Five spins coupled to three boson modes

X and Z are Pauli matrices, a string is a product of them, and a₁, a₂ and a₃ annihilate bosons. Enclose the lowest eigenvalue E₀ of
  (a) H = Z₁Z₄ + Z₂Z₃ − 2X₁ − X₂ − 3X₃ − 2X₄ − X₅ + 2a₁†a₁ + (a₁ + a₁†)(Z₁ + 2Z₂) + a₂†a₂ + (a₂ + a₂†)(Z₁ + 2Z₃ + Z₄) + a₃†a₃ + (a₃ + a₃†)(−Z₂ + Z₃ + Z₄ − Z₅)
  (b) H = −2Z₁Z₄ − Z₂Z₃ − 4X₁ − 2X₂ − 3X₃ − 3X₄ − 3X₅ + a₁†a₁ + (a₁ + a₁†)(Z₁ + 2Z₂) + 4a₂†a₂ + (a₂ + a₂†)(Z₁ + 2Z₃ + Z₄) + a₃†a₃ + (a₃ + a₃†)(Z₂ − Z₃ + Z₄ + Z₅)
  (c) H = −2Z₁Z₄ − 2Z₂Z₃ − X₁ − 4X₂ − 4X₃ − 4X₄ − X₅ + a₁†a₁ + (a₁ + a₁†)(Z₁ + Z₂) + a₂†a₂ + (a₂ + a₂†)(−Z₁ + Z₃ + Z₄) + a₃†a₃ + (a₃ + a₃†)(2Z₂ + Z₃ + Z₄ + Z₅)

Bounds are rounded outwards (lower ones down, upper ones up). Percentages come from the rounded numbers as printed.

(a) A mode of frequency ω that couples to a spin operator Q has ωa†a + (a + a†)Q = ω(a + Q/ω)†(a + Q/ω) − Q²/ω. The first term is nonnegative, and is dropped. Here Q²/ω is
  (Z₁ + 2Z₂)²/2 = 5/2 + 2Z₁Z₂, for a₁
  (Z₁ + 2Z₃ + Z₄)²/1 = 6 + 4Z₁Z₃ + 2Z₁Z₄ + 4Z₃Z₄, for a₂
  (−Z₂ + Z₃ + Z₄ − Z₅)²/1 = 4 − 2Z₂Z₃ − 2Z₂Z₄ + 2Z₂Z₅ + 2Z₃Z₄ − 2Z₃Z₅ − 2Z₄Z₅, for a₃
so H ≥ −25/2 + K, with K = −Z₁Z₄ + 3Z₂Z₃ − 2X₁ − X₂ − 3X₃ − 2X₄ − X₅ − 2Z₁Z₂ − 4Z₁Z₃ − 6Z₃Z₄ + 2Z₂Z₄ − 2Z₂Z₅ + 2Z₃Z₅ + 2Z₄Z₅. On any set of mutually anticommuting strings P, Σ⟨P⟩² ≤ 1, because the operator Σ⟨P⟩P has the mean Σ⟨P⟩² and squares to that same number. These inequalities can be added with weights. The weighted sets
  2 × {X₁, Z₁Z₂}
  3 × {X₁, Z₁Z₃}
  1 × {X₃, Z₁Z₃}
  3 × {Z₂Z₃, X₂}
  1 × {Z₁Z₄, X₄}
  2 × {X₄, Z₂Z₄}
  6 × {X₃, Z₃Z₄}
  2 × {X₅, Z₂Z₅}
  1 × {X₃, Z₃Z₅}
  1 × {X₅, Z₃Z₅}
  2 × {X₄, Z₄Z₅}
add up to ⟨Z₁Z₄⟩² + 3⟨Z₂Z₃⟩² + 5⟨X₁⟩² + 3⟨X₂⟩² + 8⟨X₃⟩² + 5⟨X₄⟩² + 3⟨X₅⟩² + 2⟨Z₁Z₂⟩² + 4⟨Z₁Z₃⟩² + 6⟨Z₃Z₄⟩² + 2⟨Z₂Z₄⟩² + 2⟨Z₂Z₅⟩² + 2⟨Z₃Z₅⟩² + 2⟨Z₄Z₅⟩² ≤ 24. By Cauchy–Schwarz, with each squared coupling divided by its coefficient in that sum,
  ⟨K⟩² ≤ 24·(1 + 9/3 + 4/5 + 1/3 + 9/8 + 4/5 + 1/3 + 4/2 + 16/4 + 36/6 + 4/2 + 4/2 + 4/2 + 4/2) = 3287/5,
so E₀ ≥ −38.1399.

For an upper bound, give the spins (⟨Z⟩, ⟨X⟩) = (−0.96, 0.28), (1, 0), (−1, 0), (−1, 0), (1, 0), so that ⟨Q⟩ is 1.04 for a₁, −3.96 for a₂ and −4 for a₃. A coherent state with a = −⟨Q⟩/ω adds −⟨Q⟩²/ω, and ⟨H⟩ = (−0.96)·(−1) − 1 − 2·0.28 − 0.5·1.0816 − 15.6816 − 16 = −32.8224.

Hence −38.1399 ≤ E₀ ≤ −32.8224, a gap of 16% of the trial energy's depth below the mean over all spin states with no bosons (at 0).

(b) Here Q²/ω is
  (Z₁ + 2Z₂)²/1 = 5 + 4Z₁Z₂, for a₁
  (Z₁ + 2Z₃ + Z₄)²/4 = 3/2 + Z₁Z₃ + (1/2)Z₁Z₄ + Z₃Z₄, for a₂
  (Z₂ − Z₃ + Z₄ + Z₅)²/1 = 4 − 2Z₂Z₃ + 2Z₂Z₄ + 2Z₂Z₅ − 2Z₃Z₄ − 2Z₃Z₅ + 2Z₄Z₅, for a₃
so H ≥ −21/2 + K, with K = −(5/2)Z₁Z₄ + Z₂Z₃ − 4X₁ − 2X₂ − 3X₃ − 3X₄ − 3X₅ − 4Z₁Z₂ − Z₁Z₃ + Z₃Z₄ − 2Z₂Z₄ − 2Z₂Z₅ + 2Z₃Z₅ − 2Z₄Z₅. The weighted sets
  8 × {X₁, Z₁Z₂}
  1 × {X₁, Z₁Z₃}
  1 × {X₃, Z₁Z₃}
  2 × {Z₂Z₃, X₂}
  5 × {Z₁Z₄, X₄}
  3 × {X₂, Z₂Z₄}
  1 × {X₄, Z₂Z₄}
  2 × {X₃, Z₃Z₄}
  4 × {X₅, Z₂Z₅}
  4 × {X₃, Z₃Z₅}
  1 × {X₄, Z₄Z₅}
  3 × {X₅, Z₄Z₅}
add up to 5⟨Z₁Z₄⟩² + 2⟨Z₂Z₃⟩² + 9⟨X₁⟩² + 5⟨X₂⟩² + 7⟨X₃⟩² + 7⟨X₄⟩² + 7⟨X₅⟩² + 8⟨Z₁Z₂⟩² + 2⟨Z₁Z₃⟩² + 2⟨Z₃Z₄⟩² + 4⟨Z₂Z₄⟩² + 4⟨Z₂Z₅⟩² + 4⟨Z₃Z₅⟩² + 4⟨Z₄Z₅⟩² ≤ 35. By Cauchy–Schwarz,
  ⟨K⟩² ≤ 35·((25/4)/5 + 1/2 + 16/9 + 4/5 + 9/7 + 9/7 + 9/7 + 16/8 + 1/2 + 1/2 + 4/4 + 4/4 + 4/4 + 4/4) = 19133/36,
so E₀ ≥ −21/2 − 19√53/6 ≥ −33.5537.

For an upper bound, give the spins (⟨Z⟩, ⟨X⟩) = (0.8, 0.6), (1, 0), (−0.96, 0.28), (0.96, 0.28), (0.96, 0.28), so that ⟨Q⟩ is 2.8 for a₁, −0.16 for a₂ and 3.88 for a₃. Then ⟨H⟩ = −2·0.8·0.96 + 0.96 − 4·0.6 − 3·0.28 − 3·0.28 − 3·0.28 − 7.84 − 0.25·0.0256 − 15.0544 = −28.3968.

Hence −33.5537 ≤ E₀ ≤ −28.3968, a gap of 18% of the trial energy's depth below the mean over all spin states with no bosons (at 0).

(c) Here Q²/ω is
  (Z₁ + Z₂)²/1 = 2 + 2Z₁Z₂, for a₁
  (−Z₁ + Z₃ + Z₄)²/1 = 3 − 2Z₁Z₃ − 2Z₁Z₄ + 2Z₃Z₄, for a₂
  (2Z₂ + Z₃ + Z₄ + Z₅)²/1 = 7 + 4Z₂Z₃ + 4Z₂Z₄ + 4Z₂Z₅ + 2Z₃Z₄ + 2Z₃Z₅ + 2Z₄Z₅, for a₃
so H ≥ −12 + K, with K = −6Z₂Z₃ − X₁ − 4X₂ − 4X₃ − 4X₄ − X₅ − 2Z₁Z₂ + 2Z₁Z₃ − 4Z₃Z₄ − 4Z₂Z₄ − 4Z₂Z₅ − 2Z₃Z₅ − 2Z₄Z₅. The weighted sets
  1 × {X₁, Z₁Z₂}
  1 × {X₃, Z₁Z₃}
  3 × {Z₂Z₃, X₂}
  2 × {X₄, Z₂Z₄}
  1 × {X₃, Z₃Z₄}
  1 × {X₄, Z₃Z₄}
  1 × {X₂, Z₂Z₅}
  1 × {X₅, Z₂Z₅}
  1 × {X₃, Z₃Z₅}
  1 × {X₄, Z₄Z₅}
add up to 3⟨Z₂Z₃⟩² + ⟨X₁⟩² + 4⟨X₂⟩² + 3⟨X₃⟩² + 4⟨X₄⟩² + ⟨X₅⟩² + ⟨Z₁Z₂⟩² + ⟨Z₁Z₃⟩² + 2⟨Z₃Z₄⟩² + 2⟨Z₂Z₄⟩² + 2⟨Z₂Z₅⟩² + ⟨Z₃Z₅⟩² + ⟨Z₄Z₅⟩² ≤ 13. By Cauchy–Schwarz,
  ⟨K⟩² ≤ 13·(36/3 + 1 + 16/4 + 16/3 + 16/4 + 1 + 4 + 4 + 16/2 + 16/2 + 16/2 + 4 + 4) = 2626/3,
so E₀ ≥ −41.5861.

For an upper bound, give the spins (⟨Z⟩, ⟨X⟩) = (0.96, 0.28), (−0.96, 0.28), (−0.96, 0.28), (−0.96, 0.28), (−1, 0), so that ⟨Q⟩ is 0 for a₁, −2.88 for a₂ and −4.84 for a₃. Then ⟨H⟩ = −2·0.96·(−0.96) − 2·(−0.96)·(−0.96) − 0.28 − 4·0.28 − 4·0.28 − 4·0.28 − 8.2944 − 23.4256 = −35.36.

Hence −41.5861 ≤ E₀ ≤ −35.36, a gap of 18% of the trial energy's depth below the mean over all spin states with no bosons (at 0).